A particle in a wavy disc with the harmonics 3 and 6

A hard wall follows (1.5ρ cos t, ρ sin t), with ρ = 1 + 0.15 cos 3t − 0.02 cos 6t. Bound the lowest eigenvalue λ of the continuum −∇² inside.

Bounds, including those on the sums u and v, are rounded outwards (lower ones down, upper ones up). Percentages come from the printed bounds.

The area is 1.517175π, so Faber–Krahn gives λ ≥ 3.811. In polar coordinates, these two sums solve −∇²ψ = k²ψ exactly, for k = 2.04 and 2.14:

u = J₀(2.04r) − 0.22 J₁(2.04r) cos θ + 0.54 J₂(2.04r) cos 2θ + 0.76 J₃(2.04r) cos 3θ + 0.48 J₄(2.04r) cos 4θ + 0.1 J₅(2.04r) cos 5θ − 9.6 J₆(2.04r) cos 6θ
v = J₀(2.14r) − 0.25 J₁(2.14r) cos θ + 0.45 J₂(2.14r) cos 2θ + 0.72 J₃(2.14r) cos 3θ + 0.26 J₄(2.14r) cos 4θ + 0.08 J₅(2.14r) cos 5θ − 7.6 J₆(2.14r) cos 6θ

Along the part of the wall that symmetry doesn't repeat, with each term rounded to three decimals and left out if that gives zero:

t | r, θ | u on the wall | v on the wall
0° | 1.695, 0.0° | −0.374 − 0.034 + 0.250 + 0.290 + 0.095 + 0.008 − 0.230 = 0.005 | −0.394 − 0.021 + 0.198 + 0.289 + 0.058 + 0.007 − 0.231 = −0.094
15° | 1.628, 10.1° | −0.349 − 0.046 + 0.241 + 0.237 + 0.065 + 0.004 − 0.091 = 0.061 | −0.378 − 0.035 + 0.194 + 0.239 + 0.040 + 0.004 − 0.092 = −0.028
30° | 1.420, 21.1° | −0.223 − 0.077 + 0.194 + 0.100 + 0.006 − 0.001 + 0.054 = 0.053 | −0.273 − 0.076 + 0.162 + 0.103 + 0.004 − 0.001 + 0.055 = −0.026
45° | 1.140, 33.7° | 0.042 − 0.098 + 0.087 − 0.027 − 0.019 − 0.001 + 0.025 = 0.009 | −0.017 − 0.106 + 0.076 − 0.028 − 0.012 − 0.001 + 0.026 = −0.062
60° | 0.951, 49.1° | 0.259 − 0.084 − 0.026 − 0.076 − 0.014 − 0.004 = 0.055 | 0.204 − 0.094 − 0.023 − 0.082 − 0.009 − 0.004 = −0.008
75° | 0.931, 68.1° | 0.283 − 0.048 − 0.128 − 0.078 + 0.001 + 0.001 − 0.006 = 0.025 | 0.229 − 0.054 − 0.114 − 0.084 + 0.001 − 0.006 = −0.028
90° | 1.020, 90.0° | 0.178 − 0.200 + 0.019 + 0.014 = 0.011 | 0.120 − 0.176 + 0.012 + 0.015 = −0.029
105° | 1.151, 111.9° | 0.029 + 0.044 − 0.165 + 0.131 + 0.001 − 0.001 − 0.019 = 0.020 | −0.030 + 0.047 − 0.143 + 0.138 + 0.001 − 0.001 − 0.020 = −0.008
120° | 1.295, 130.9° | −0.116 + 0.066 − 0.036 + 0.155 − 0.041 + 0.001 − 0.023 = 0.006 | −0.173 + 0.069 − 0.031 + 0.162 − 0.026 + 0.001 − 0.024 = −0.022
135° | 1.410, 146.3° | −0.215 + 0.070 + 0.100 + 0.042 − 0.039 + 0.004 + 0.081 = 0.043 | −0.266 + 0.069 + 0.084 + 0.043 − 0.025 + 0.003 + 0.083 = −0.009
150° | 1.420, 158.9° | −0.223 + 0.077 + 0.194 − 0.100 + 0.006 + 0.001 + 0.054 = 0.009 | −0.273 + 0.076 + 0.162 − 0.103 + 0.004 + 0.001 + 0.055 = −0.078
165° | 1.316, 169.9° | −0.135 + 0.097 + 0.237 − 0.165 + 0.034 − 0.002 − 0.029 = 0.037 | −0.191 + 0.100 + 0.202 − 0.171 + 0.021 − 0.002 − 0.030 = −0.071
180° | 1.245, 180.0° | −0.068 + 0.107 + 0.244 − 0.170 + 0.037 − 0.002 − 0.044 = 0.104 | −0.126 + 0.113 + 0.210 − 0.178 + 0.024 − 0.002 − 0.046 = −0.005

A fine grid with a bound on the second derivative proves u ≥ 0.0012 and v ≤ −0.0043 on the whole wall. As v(0) = 1, a nodal domain of v lies inside, so λ ≤ 2.14² = 4.5796. If u were negative somewhere inside, that nodal domain would have the level 2.04², and so by Faber–Krahn an area of at least 1.389π. For r ≤ 0.4, |Jₘ(x)| ≤ (x/2)ᵐ/m! gives u ≥ J₀(0.816) − 0.144 > 0. The remaining area 1.357175π is too small. So u is positive, and by Barta λ ≥ 2.04² = 4.1616. Linear programs for the coefficients, which must leave a margin for the gaps in the grid, give:

highest order | lower | upper | gap/upper | time
0 | 2.01 | 6.83 | 71% | 0.2 s
1 | 2.36 | 5.57 | 58% | 0.3 s
2 | 3.38 | 5.44 | 38% | 0.4 s
4 | 3.97 | 4.76 | 17% | 0.6 s
7 | 4.18 | 4.54 | 7.9% | 0.9 s
11 | 4.27 | 4.46 | 4.3% | 1.2 s
17 | 4.324 | 4.404 | 1.8% | 1.7 s

The best lower bound, 4.324, beats Faber–Krahn by 13%.